Sums of squares for the gap of a 5-state chain with a matrix-product ground state

On an infinite chain with the states |0⟩, |1⟩, |2⟩, |3⟩, |4⟩, Ω has amplitudes ⋯A(s₁)A(s₂)⋯, where
A(0) = [[0,2,0], [0,0,2], [1,0,0]]
A(1) = [[0,0,1], [−1,0,0], [0,2,0]]
A(2) = [[0,1,0], [0,0,−2], [2,0,0]]
A(3) = [[0,0,0], [0,3,0], [0,0,1]]
A(4) = [[0,1,0], [0,0,−2], [−1,0,0]]
In H = Σhᵢ, each h projects 2 adjacent sites on the kernel of their density matrix in Ω. Bound the bulk gap Δ.

All bounds are rounded outwards (lower ones down, upper ones up). The percentage width comes from the printed bounds, as does the percentage after “at least”, which is rounded down.

The entries of A(s₁)A(s₂) give the 2-site states that occur in Ω:
(1,1): −2|01⟩ + |10⟩ + 2|12⟩ − |14⟩ − |21⟩ − |41⟩
(1,2): 6|03⟩ + 2|11⟩ + 3|23⟩ + 3|43⟩
(1,3): 4|00⟩ − 4|02⟩ − 4|04⟩ + |13⟩ + 2|20⟩ − 2|22⟩ − 2|24⟩ + 2|40⟩ − 2|42⟩ − 2|44⟩
(2,1): 2|00⟩ + 4|02⟩ − 2|04⟩ − 2|20⟩ − 4|22⟩ + 2|24⟩ − 3|31⟩ − 2|40⟩ − 4|42⟩ + 2|44⟩
(2,2): 4|01⟩ − 2|10⟩ − |12⟩ − |14⟩ − 4|21⟩ + 9|33⟩ − 4|41⟩
(2,3): 2|03⟩ − |11⟩ − 2|23⟩ + 6|30⟩ − 6|32⟩ − 6|34⟩ − 2|43⟩
(3,1): −2|11⟩ + |30⟩ + 2|32⟩ − |34⟩
(3,2): 2|00⟩ + |02⟩ + |04⟩ + 6|13⟩ + 4|20⟩ + 2|22⟩ + 2|24⟩ + 2|31⟩ − 2|40⟩ − |42⟩ − |44⟩
(3,3): |01⟩ + 4|10⟩ − 4|12⟩ − 4|14⟩ + 2|21⟩ + |33⟩ − |41⟩
They span 9 of 25 dimensions. Products of length 2 span all 3×3 matrices and 3 sites have exactly 9 zero-energy states. So on any longer stretch those differ only by their end indices, and Ω is the infinite chain's only one. The range of h, split into the parts P that it does not mix, is the orthogonal complement, spanned by these vectors:
P₁: |24⟩ + |40⟩; |00⟩ − |20⟩ + |22⟩; |00⟩ + |42⟩ + |44⟩; |02⟩ − |24⟩ − |44⟩; |04⟩ − |22⟩ − |44⟩; |04⟩ + |40⟩ − |42⟩; |02⟩ − |04⟩ − 2|20⟩ − 2|22⟩ + 6|31⟩; 2|00⟩ + |04⟩ − 6|13⟩ + 4|20⟩ + 2|22⟩ + 2|24⟩ − 2|40⟩ − 2|42⟩ − |44⟩
P₂: |01⟩ + |12⟩ − |14⟩ + |41⟩; |01⟩ + |10⟩ + |12⟩ + |14⟩ + |21⟩ − |41⟩; |01⟩ + 3|10⟩ + 2|14⟩ − 2|21⟩ + |41⟩; 2|01⟩ − |10⟩ − |14⟩ − |21⟩ − 3|33⟩ − 3|41⟩
P₃: |23⟩ − |43⟩; |30⟩ + |34⟩; 3|03⟩ − 3|23⟩ − |30⟩ + |32⟩ + |34⟩ − 3|43⟩; 4|03⟩ − 18|11⟩ + 2|23⟩ − 7|30⟩ − 11|32⟩ + 7|34⟩ + 2|43⟩

The transfer map E(X) = ΣA(s)XA(s)ᵀ is [[0,6,1], [1,9,12], [6,4,1]] on X₁₁,X₂₂,X₃₃ and [[0,0,−1], [−2,3,0], [3,2,0]] on X₁₂,X₂₃,X₃₁ (likewise transposed). From (x³ − 3x² + 3x − 13)²(x³ − 10x² − 51x − 376) = 0 its top eigenvalue is λ = 15.05, with left eigenvector L = diag(1, 2.387, 2.110) and right R = diag(1, 2.327, 1.089). The next in modulus is 5.00e^(±0.67πi), so the correlation length is 0.907.

One site has density matrix [[0.1638,0,−0.0115,0,−0.0590], [0,0.1735,0,0,0], [−0.0115,0,0.1589,0,0.0639], [0,0,0,0.3924,0], [−0.0590,0,0.0639,0,0.1114]]. A single mode Σₓe^(ikx)(Oₓ − ⟨O⟩)Ω is orthogonal to Ω, so Δ is at most its energy f/S, where f and S are the Fourier sums over all x of ⟨O₀†HOₓ⟩ and of the connected Cₓ = ⟨O₀†Oₓ⟩. Cₓ and S come from unrounded values. The 9 best distinct bounds from the |s⟩⟨t|, with k the best multiple of π/2 or π/3 for each O:
O | ⟨O⟩ | C₀, C₁, C₂ | f | k | S | Δ ≤
|0⟩⟨3| | 0 | 0.392, 0.0156, −0.00692 | 0.3755 − 0.02299 cos k | π/3 | 0.4196 | 0.868
|0⟩⟨4| | −0.0590 | 0.108, −0.00796, −0.00767 | 0.136 − 0.00292 cos k | 2π/3 | 0.131 | 1.05
|1⟩⟨3| | 0 | 0.392, 0.0294, 0.00612 | 0.4293 − 0.02449 cos k | 0 | 0.4676 | 0.866
|2⟩⟨3| | 0 | 0.392, 0.0156, 0.0120 | 0.4598 − 0.01762 cos k | 0 | 0.4514 | 0.980
|2⟩⟨4| | 0.0639 | 0.107, −0.0163, 0.00243 | 0.1260 − 0.003088 cos k | π | 0.1416 | 0.912
|3⟩⟨0| | 0 | 0.164, 0.0156, −0.00692 | 0.1771 + 0.01562 cos k | π/3 | 0.1909 | 0.969
|3⟩⟨1| | 0 | 0.173, 0.0294, 0.00612 | 0.2028 + 0.02011 cos k | 0 | 0.2487 | 0.897
|3⟩⟨2| | 0 | 0.159, 0.0156, 0.0120 | 0.20443 + 0.0092705 cos k | 0 | 0.21785 | 0.981
|3⟩⟨4| | 0 | 0.111, 0.0156, 0.00857 | 0.12365 + 0.0094277 cos k | 0 | 0.16486 | 0.808
Optimizing a plane wave of one tensor B that replaces the A's on 1, 2, 3 sites (36, 180, 900 parameters, 6 s) gives Δ ≤ 0.308, 0.289, 0.287 at k = 11π/16.

Lower bounds. Let εₘ be the least nonzero level of m consecutive terms with open ends. Terms more than 1 apart commute, so their products are ≥ 0, and ‖h‖ ≤ 1. Squaring the block and adding its translates, as Knabe did, then gives Δ ≥ (mεₘ − 1)/(m − 1), which no length below makes positive. More flexibly, a semidefinite program makes Σᵢⱼhᵢhⱼ/(m − |i − j|) − γΣhᵢ/m + Y⊗1 − 1⊗Y ≥ 0 on the block, where Y acts on the excited states of m − 1 terms, within each class of strings that they connect. Over all translates Y cancels and only distant products are missing, so H² ≥ γH and Δ ≥ γ.
m | largest matrix | εₘ ≥ | unknowns in Y | γ | seconds
2 | 47 | 0.0934 | 56 | fails (≈ −0.40) | 0.05
3 | 219 | 0.1891 | 2322 | 0.255 | 6

What mattered at m = 3. Each version of that inequality is limited by a worst block state (uncertified), whose products at distance 0, 1, … add up to about the best γ, in units of its energy. With Y = 0 it has 11, 52, 37% of its energy on successive terms, whereas Y forces equal shares.
version | % of its energy in the leading parts of h | products by distance | γ
Y = 0 | P₂: 38, P₁: 36, P₃: 26 | 1.000, −1.230, 0.054 | none
no products beyond distance 1 | P₁: 41, P₂: 34, P₃: 25 | 1.0000, −0.9774 | 0.0226
full | P₂: 46, P₁: 41, P₃: 13 | 1.000, −0.807, 0.062 | 0.255
The best trial state puts 40, 51, 9% of its energy in P₁, P₂, P₃.

So 0.255 ≤ Δ ≤ 0.287, a width of 11% of the upper bound. The level ε₃ ≤ 0.1892, with 11, 53, 36% of its energy on successive terms, lies at least 25% below Δ: the ends put it inside the bulk gap. A ring of 6 sites has gap 0.285 (uncertified).